Sturmian bounds for H₅⁴⁺ as a trigonal bipyramid

Nuclei 1–3 (charge 1) are at height z = 0, 1.5 from the z axis, at azimuths 0°, 120° and 240°; nucleus 4 (charge 1) is at (0,0,2); nucleus 5 (charge 1) is at (0,0,−2). They are held fixed. An electron in ℝ³, at distances r₁, …, r₅ from them, has H = −½Δ − 1/r₁ − … − 1/r₅ in atomic units. We enclose its ground energy E.

Bounds are rounded outwards (lower ones down, upper ones up), and the ratios Mv/v up for E's lower bound and down for its upper one. Gaps and percentages of −E come from the printed bounds.

The point group D₃h makes the sites within {1–3} and {4,5} equivalent. The table gives the distances Rᵢⱼ, the potential of the other charges Zⱼ, and ⟨H⟩ (rounded up) in each nucleus's own 1s orbital. Distances, overlaps and matrices are shown rounded, but used unrounded.
site | to 1 | to 2 | to 3 | to 4 | to 5 | Σ Zⱼ/Rᵢⱼ | 1s energy
1 | 0 | 2.60 | 2.60 | 2.5 | 2.5 | 1.57 | −2.03
4 | 2.5 | 2.5 | 2.5 | 0 | 4 | 1.45 | −1.92
Site 1 gives E ≤ −2.03, and merging all 5 units of charge gives E ≥ −12.5.

In the inner product of −½Δ + k²/2, k/rᵢ = Σₙ Pᵢₙ/n, where Pᵢₙ projects on the n² Sturmians of shell n about site i (hydrogen orbitals, all with exponent k). So H ≥ −k²/2 exactly when K = Σ ZᵢPᵢₙ/n is at most k (Birman–Schwinger). Past shell N, replacing 1/n by 1/(N+1) raises K and gives a lower bound on E, while replacing it by 0 gives an upper bound. As Σₙ Pᵢₙ = 1, either leaves a finite matrix.

For N = 1, K ≤ 2.5 + ½Σ ZᵢPᵢ₁, and that sum's nonzero eigenvalues are those of Mᵢⱼ = S(Rᵢⱼ)Zⱼ, with the overlap S(R) = (1+kR)e^(−kR). For a positive v, the top one lies between the least and greatest (Mv)ᵢ/vᵢ (Collatz–Wielandt). At k = 3.05, S(2.5) = 0.0042, S(2.60) = 0.0032 and the rest are under 0.0005. With v = 1 the greatest ratio is 1.015. So K ≤ 2.5 + 1.015/2 ≤ 3.05, and E ≥ −4.65125.
For the upper bound, K ≥ Σ ZᵢPᵢ₁. At k = 1.42, S(2.5) = 0.131, S(2.60) = 0.117 and S(4) = 0.023. Here are M, with its columns summed over equivalent sites, and a v:
M | 1–3 | 4,5 | v | Mv/v
1 | 1.234 | 0.261 | 4 | 1.430
4 | 0.392 | 1.023 | 3 | 1.545
So K reaches 1.430 ≥ 1.42, and E ≤ −1.0082.

For N = 2, K ≤ 5/3 + Σ Zᵢ(2Pᵢ₁/3 + Pᵢ₂/6). The ground state is positive, hence symmetric, which leaves 6 functions: the 1s, the 2s and the 2p that points away from the centroid, each summed over equivalent sites and divided by the root of their number. With w = kR, overlaps along a bond are e^(−w) times −2w²/3 (1s, 2s), 1+w−2w²/3+w³/3 (2s, 2s), 2w(1+w)/3 (1s, facing 2p), w(1+w−w²)/3 (2s, facing 2p), 1+w−w³/3 (parallel 2pσ) and 1+w+w²/3 (2pπ). At k = 2.4, let G be the Gram matrix, and d be 2.4 − 5/3 divided by 2Zᵢ/3 or Zᵢ/6. Then G ≤ diag(d) proves K ≤ k.
G | 1s on 1–3 | 2s on 1–3 | 2p on 1–3 | 1s on 4,5 | 2s on 4,5 | 2p on 4,5 | d
1s on 1–3 | 1.028 | −0.102 | −0.102 | 0.043 | −0.146 | −0.136 | 1.1
2s on 1–3 | −0.102 | 1.243 | 0.223 | −0.146 | 0.334 | 0.282 | 4.4
2p on 1–3 | −0.102 | 0.223 | 1.236 | −0.102 | 0.211 | 0.245 | 4.4
1s on 4,5 | 0.043 | −0.146 | −0.102 | 1.001 | −0.004 | −0.005 | 1.1
2s on 4,5 | −0.146 | 0.334 | 0.211 | −0.004 | 1.017 | 0.018 | 4.4
2p on 4,5 | −0.136 | 0.282 | 0.245 | −0.005 | 0.018 | 1.019 | 4.4
diag(d) − G has the positive pivots 0.0717, 3.01, 2.97, 0.0481, 2.39 and 2.13, so E ≥ −2.88.

More shells, with k tuned, give these bounds in interval arithmetic. Only functions invariant under D₃h are needed, as the ground state is positive.
N | functions | tail 5/(N+1) | lower | upper | gap/(−E) | time
1 | 2 | 5/2 | −4.53 | −1.04 | 146% | 20 ms
2 | 6 | 5/3 | −2.87 | −1.59 | 54% | 20 ms
3 | 13 | 5/4 | −2.49 | −2.09 | 17% | 20 ms
4 | 24 | 1 | −2.427 | −2.327 | 4.2% | 20 ms
6 | 61 | 5/7 | −2.401 | −2.373 | 1.2% | 20 ms
8 | 124 | 5/9 | −2.395 | −2.382 | 0.54% | 40 ms
12 | 353 | 5/13 | −2.3921 | −2.3883 | 0.16% | 0.2 s
16 | 765 | 5/17 | −2.3913 | −2.3894 | 0.079% | 1.2 s
20 | 1413 | 5/21 | −2.39094 | −2.38995 | 0.041% | 4.8 s
From N = 12 to 20 the gap falls like N^−2.6. The upper bound passes site 1's −2.03 by N = 3. An uncertified Ritz calculation in 251 Gaussians gives −2.39054.

A cut only misprices the weight beyond it. Here, uncertified, are the N = 20 trial state's weights ⟨Pᵢₙ⟩ in percent, the Gaussians' ⟨1/rᵢ⟩ = −∂E/∂Zᵢ, and the same derivative of the N = 2 lower bound.
site | n=1 | 2 | 3 | 4 | 5 | n>5 | ⟨1/rᵢ⟩ | at N=2
1 | 17.8 | 27.4 | 32.6 | 16.9 | 1.3 | 4.0 | 0.629 | 1.02
4 | 9.1 | 19.2 | 32.8 | 26.8 | 7.0 | 5.1 | 0.510 | 0.936
So ⟨−½Δ⟩ ≈ −2.391 + 3×0.629 + 2×0.510 ≈ 0.52. Cutting only some sites from 16 shells to 2 drops the lower bound from −2.392 to −2.543 for {1–3} (6.3% of −E) and −2.532 for {4,5} (5.9%).

Changing the charge of {1–3}, at N = 16:
charge | E
0.25 | [−1.1410, −1.1391]
0.5 | [−1.5205, −1.5190]
0.75 | [−1.9374, −1.9360]
1 | [−2.3913, −2.3894]
1.25 | [−2.8819, −2.8785]
1.5 | [−3.4107, −3.4041]
E is concave in it, with slope −3⟨1/r₁⟩. So the chords from 1 to 0.75 and 1.25 prove 0.60 ≤ ⟨1/r₁⟩ ≤ 0.657.